The transverse-field Ising model on a pentagonal trapezohedron, at Γ = 1.5

With Pauli matrices on 12 sites, H = C − Γ Σ Xᵢ and C = Σ J ZᵢZⱼ over 20 bonds:
J = 2 on 1–11, 2–12, 4–5, 8–9
J = 1 on 3–4, 3–11, 5–6, 6–7, 6–12, 7–8, 7–11, 9–10, 10–12
J = −1 on 1–2, 1–10, 2–3, 4–12, 5–11, 8–12, 9–11
Bound the lowest energy E₀.

Bounds are rounded outwards (lower ones down, upper ones up), and the values g(b) are rounded down before they are summed. Errors come from the printed bounds.

C is least, −16, in 12 configurations, such as {1,2,3,5,7,10} down, which frustrates 5–11, 6–12, 8–9. So −16 − 12×1.5 = −34 ≤ E₀ ≤ −18, the energy with every X = 1. Give each site half of its bonds' energy, of size at most ½Σ|J|. Xᵢ anticommutes with that, so E₀ ≥ −4×√(1.5² + 1.5²) − 6×√(1.5² + 2²) − 2×√(1.5² + 3²) ≥ −30.194. That ignores frustration. Sharing out only 0.65C, and bounding the rest by C's minimum, E₀ ≥ −0.35×16 − 4×√(1.5² + 0.975²) − 6×√(1.5² + 1.3²) − 2×√(1.5² + 1.95²) ≥ −29.587.

No off-diagonal element is positive, so E₀ ≥ min Hψ/ψ over configurations, for any ψ > 0 (Barta). Take ψ = r^(C/2) with r = 0.769. If flipping site i raises C by 2bᵢ, then Hψ/ψ = Σ g(bᵢ) with g(b) = −b/2 − 1.5×0.769ᵇ, which is at least −3.311 at b = 6, −2.525 at 4, −2.183 at 3, −1.888 at 2, −1.654 at 1, −1.5 at 0, −1.451 at −1, −1.537 at −2, −1.799 at −3, −2.29 at −4, −4.254 at −6. The worst configuration at each value of C:
C | configurations | down spins of the worst | Hψ/ψ
−16 | 12 | {1,2,3,5,7,10} | 5g(4) + 3g(3) + g(2) + g(1) + 2g(0) ≥ −25.716
−14 | 28 | {1,2,3,5,6,7,8,10} | 6g(4) + 2g(3) + 2g(0) + 2g(−1) ≥ −25.418
−12 | 64 | {1,2,3,6,10} | g(6) + 3g(4) + 3g(3) + 3g(0) + g(−1) + g(−2) ≥ −24.923
−10 | 124 | {1,2,3,5,10} | 4g(4) + 2g(3) + 2g(2) + g(0) + g(−1) + g(−2) + g(−3) ≥ −24.529
−8 | 208 | {1…6,8,10} | 3g(4) + g(3) + 3g(2) + 3g(1) + 2g(−4) ≥ −24.964
−6 | 356 | {1…8,10} | 4g(4) + g(3) + g(2) + g(1) + g(0) + 2g(−1) + 2g(−4) ≥ −24.807
−4 | 448 | {1…6,10} | 3g(4) + g(3) + g(2) + 2g(1) + g(0) + g(−1) + g(−2) + 2g(−4) ≥ −24.022
−2 | 516 | {4,5,8,9,11} | g(6) + g(4) + g(3) + 2g(1) + 3g(0) + g(−1) + 2g(−2) + g(−6) ≥ −24.606
0 | 584 | {4,5,7,8,9,11} | 2g(4) + g(3) + 2g(1) + 3g(0) + g(−1) + g(−2) + g(−4) + g(−6) ≥ −24.573
2 | 516 | {1,3,4,7,8} | g(6) + 2g(2) + g(1) + 3g(0) + 2g(−1) + g(−3) + g(−4) + g(−6) ≥ −24.486
4 | 448 | {1,3,4,8} | g(4) + 3g(2) + 2g(0) + 2g(−1) + 2g(−3) + g(−4) + g(−6) ≥ −24.233
6 | 356 | {1,3,4,5,7,8} | g(4) + g(2) + 2g(1) + 2g(0) + g(−1) + g(−2) + g(−3) + 2g(−4) + g(−6) ≥ −24.342
8 | 208 | {1,3,4,5,8} | 3g(2) + g(0) + 3g(−1) + g(−2) + g(−3) + 2g(−4) + g(−6) ≥ −23.687
10 | 124 | {4,5,8,9} | 2g(1) + 2g(0) + 2g(−1) + 4g(−2) + 2g(−6) ≥ −23.866
12 | 64 | {1,3,4,8,11} | g(2) + g(1) + 3g(0) + 3g(−3) + 3g(−4) + g(−6) ≥ −24.563
14 | 28 | {1,3,4,7,8,11} | 4g(0) + 2g(−1) + 2g(−3) + 2g(−4) + 2g(−6) ≥ −25.588
16 | 12 | {1,3,4,11} | 2g(0) + g(−1) + g(−2) + 3g(−3) + 5g(−4) ≥ −22.835
So Barta's bound is E₀ ≥ −25.716.

The eigenvector certifies −23.60112 ≤ E₀ ≤ −23.60111. It has mean X ≈ 0.69, and weight ≈ 0.24 on the 12 minima of C. Optimized Barta and Rayleigh bounds, with sizes counted after symmetry, and errors from that upper end relative to the 5.60111 that it gains below −18:
  log ψ ∝ C (1 parameter): −25.695 (37%) and −23.213 (6.9%)
  a weight per bond (11 parameters): −25.280 (30%) and −23.366 (4.2%)
  + ZᵢZⱼ at distance 2 (26 parameters, 0.1 s): −24.229 (11%) and −23.557 (0.79%)
  + all ZᵢZⱼ (36 parameters, 0.1 s): −24.129 (9.4%) and −23.571 (0.54%)
  + any function of each bᵢ (45 parameters, 0.3 s): −23.854 (4.5%) and −23.586 (0.27%)
Minimizing ⟨H⟩ subject only to ⟨O†O⟩ ≥ 0 needs no enumeration. It gives −24.438 (15%; 114 moments) with O spanned by 1 and single Paulis, −24.438 (15%; 284 moments) with bond ZZ too and −23.685 (1.5%; 2049 moments, 2 s) with all bond strings.

The two simple lower bounds at other fields, each retuned, with wC shared out among the sites and the rest bounded by C's minimum:
Γ | w | anticommutation ≥ | r | Barta ≥ | E₀ ≤
0.25 | 0.1 | −18.27 | 0.541 | −16.94 | −16.51
1 | 0.45 | −25.06 | 0.712 | −21.59 | −19.93
3 | 1 | −43.54 | 0.858 | −40.61 | −38.72
10 | 1 | −122.52 | 0.9517 | −121.55 | −120.80